Two coupled potential curves

(a) A particle on the line with two internal states has H = −d²/dx² + [[V₁, C], [C, V₂]] (ħ²/2m = 1), with V₁ = 4x², V₂ = x² − 6x + 1 and C = 3x. Enclose its lowest energy E₀.
(b) As in (a), with V₂ = x² − 6x + 4.

Bounds are rounded outwards (lower ones down, upper ones up). Gaps and percentages come from the rounded numbers as printed.

(a) Each channel obeys −d²/dx² ≥ W′ − W² with a W of its own. So with Uᵢ = Vᵢ + Wᵢ′ − Wᵢ², H ≥ E if U₁ > E and (U₁ − E)(U₂ − E) ≥ C² everywhere.

Take W₁ = W₂ = 4x/5 − 5/2, and E = −181/20. Then
  U₁ − E = 84x²/25 + 4x + 18/5 = (10/9)(x + 9/5)² + 506x²/225
  U₂ − E = 9x²/25 − 2x + 23/5
  (U₁ − E)(U₂ − E) − C² = 756x⁴/625 − 132x³/25 − 31x²/125 + 56x/5 + 414/25 = (756/625)(x² − 275x/126 − 8/3)² + (5792/13125)(x − 4725/1448)² + 737463/226250
so E₀ ≥ −181/20 = −9.05.

Upper bound. Put exp(−a(x − bᵢ)²/2) in channel i, with overlap exp(−a(b₁ − b₂)²/4). For a = 1, b₁ = 3 and b₂ = 16/5, the channels' energies are 1/2 + 2 + 36 = 77/2 and 1/2 + 1/2 − 199/25 = −174/25, and their coupling is 93e^(−1/100)/10. So E₀ ≤ 1577/100 − √((2273/100)² + 8649e^(−1/50)/100) < −8.754.

So −9.050 ≤ E₀ ≤ −8.754, a gap of 29% of the height above the lower adiabatic curve's minimum (1.02). Numerically (uncertified) E₀ ≈ −8.7600. On the same scale the lower bound misses it by 28%, and the upper by 0.59%.

(b) Take W₁ = W₂ = 3x/4 − 9/4, and E = −25/4. Then
  U₁ − E = 55x²/16 + 27x/8 + 31/16 = (55/16)(x + 27/55)² + 61/55
  U₂ − E = 7x²/16 − 21x/8 + 95/16
  (U₁ − E)(U₂ − E) − C² = 385x⁴/256 − 483x³/64 + 435x²/128 + 957x/64 + 2945/256 = (385/256)(x² − 138x/55 − 11/5)² + (241/440)(x − 363/241)² + 2875/964
so E₀ ≥ −25/4 = −6.25.

For a = 1, b₁ = 11/4 and b₂ = 3, the channels' energies are 1/2 + 2 + 121/4 = 131/4 and 1/2 + 1/2 − 5 = −4, and their coupling is 69e^(−1/64)/8. So E₀ ≤ 115/8 − √((147/8)² + 4761e^(−1/32)/64) < −5.867.

So −6.250 ≤ E₀ ≤ −5.867, a gap of 38% of the height above the lower adiabatic curve's minimum (1.02). Numerically (uncertified) E₀ ≈ −5.8808. On the same scale the lower bound misses it by 36%, and the upper by 1.4%.